Quantum free energy of a well with a radial sextic term at T = 1/2

With ħ and Boltzmann's constant 1, H = (p_x² + p_y²)/2 + V on the whole plane, and V = −x² + (1/2)y² + (1/2)(x² + y²)³. Bound F = −T ln Z, where Z = tr e^(−H/T).

Bounds are rounded outwards (lower ones down, upper ones up), and the gaps between them come from the printed numbers, unless stated otherwise.

Expanded, V = (1/2)x⁶ + (3/2)x⁴y² + (3/2)x²y⁴ + (1/2)y⁶ − x² + (1/2)y².

Take a Gaussian state centred at 0 with covariances [3/10, 0; 0, 9/40] in position and [11/12, 0; 0, 7/6] in momentum. By Wick, ⟨x⁶⟩ ≈ 0.4050, ⟨x⁴y²⟩ ≈ 0.06075, ⟨x²y⁴⟩ ≈ 0.04556, ⟨y⁶⟩ ≈ 0.17086, ⟨x²⟩ ≈ 0.3000 and ⟨y²⟩ ≈ 0.2250, so ⟨H⟩ ≈ 1.04167 + 0.20250 + 0.09113 + 0.06834 + 0.08543 − 0.30000 + 0.11250 ≈ 1.3016. The covariances' product has eigenvalues (n + ½)² = 21/80, 11/40, and those Bose occupations give the entropy S = Σ[(n + 1)ln(n + 1) − n ln n] ≈ 0.1820. Any state has ⟨H⟩ − TS ≥ F (Gibbs–Bogoliubov), so F ≤ 1.2106.

Oscillator states |n,m⟩ of frequencies 7/4 and 9/4 have ⟨H⟩ ≈ 0.23324n³ + 0.32653n²m + 0.25397nm² + 0.10974m³ + 0.51312n² + 0.58050nm + 0.29159m² + 1.0603n + 1.8570m + 1.2278, whose lowest values are 1.228, 3.034, 3.486, 6.454, 6.986, 7.267. By Peierls's inequality their Boltzmann factors sum to at most Z, so all those with n, m ≤ 17 together give F ≤ 1.2092.

From below, V = (1/2)x² + 2y² − 1 + P with P = ((1/2)x² + (1/2)y² + 1)(x² + y² − 1)² ≥ 0. Dropping P lowers every level, and leaves a harmonic well with floor −1 and ω² = 1, 4. The floor plus Σ T ln(2 sinh(ω/2T)), about −1.00000 + 0.42729 + 0.99076, gives F ≥ 0.4180.

Golden–Thompson, tr e^(A+B) ≤ tr e^A e^B, puts F above its classical value: Z ≤ (T/2π) ∫e^(−V/T). The first factor is 0.07958, and interval arithmetic puts the integral at most 4.745, so F ≥ 0.4869.

Jensen's inequality for paths about their centroid (Feynman–Hibbs) smears V with variance 1/(12T) = 1/6 into (1/2)x⁶ + (3/2)x⁴y² + (3/2)x²y⁴ + (1/2)y⁶ + (3/2)x⁴ + 3x²y² + (3/2)y⁴ + (3/2)y² + 1/36. The same formula then bounds Z from below, with an integral of at least 0.9917, so F ≤ 1.2697.

Another split, picked for its gap in a larger basis, is V = 5x² + (13/2)y² − 8 + P with P = ((1/2)x² + (1/2)y² + 2)(x² + y² − 2)². Now keep P, and let Π project on the harmonic well's states of few quanta. The levels of ΠHΠ bound F from above. Replacing P by the smaller PΠ(ΠPΠ)⁻¹ΠP (Bazley–Fox) bounds it from below, and changes only finitely many harmonic levels, so the rest sum exactly. Gaps are relative to the estimated mean energy above V's minimum, Δ ≈ 1.78.
quanta | states | F ≥ | F ≤ | gap/Δ | time
1 | 3 | 0.391 | 1.653 | 71% | <0.01 s
2 | 6 | 1.054 | 1.146 | 5.2% | <0.01 s
4 | 15 | 1.086 | 1.108 | 1.2% | <0.01 s
6 | 28 | 1.0924 | 1.0959 | 0.20% | <0.01 s
8 | 45 | 1.0927 | 1.0940 | 0.073% | 0.01 s
12 | 91 | 1.093070 | 1.093141 | 0.0040% | 0.03 s
16 | 153 | 1.0930824 | 1.0930867 | 0.00024% | 0.07 s
22 | 276 | 1.0930831 | 1.0930837 | 3.4×10⁻⁵% | 0.2 s
With 28 states the first levels lie in [1.128, 1.131], [2.54, 2.58], [3.22, 3.25], [4.81, 4.85], [5.07, 5.11], [5.98, 6.02]. With the first split, 45 states would leave an unrounded gap of 3.2% of Δ. That split's harmonic bound beats the first row's lower bound.

These are the bounds on F over a range of temperatures, with each simple method's parameters chosen anew.
T | harmonic: F ≥ | classical: F ≥ | 276 states | Gaussian: F ≤ | Peierls: F ≤ | Hibbs: F ≤
1 | −0.068 | 0.315 | [0.777, 0.778] | 0.976 | 0.940 | 0.839
1/2 | 0.418 | 0.486 | [1.093, 1.094] | 1.211 | 1.210 | 1.270
1/4 | 0.517 | 0.314 | [1.128, 1.129] | 1.229 | 1.228 | 1.938
1/8 | 0.528 | 0.071 | [1.129, 1.130] | 1.229 | 1.228 | 7.730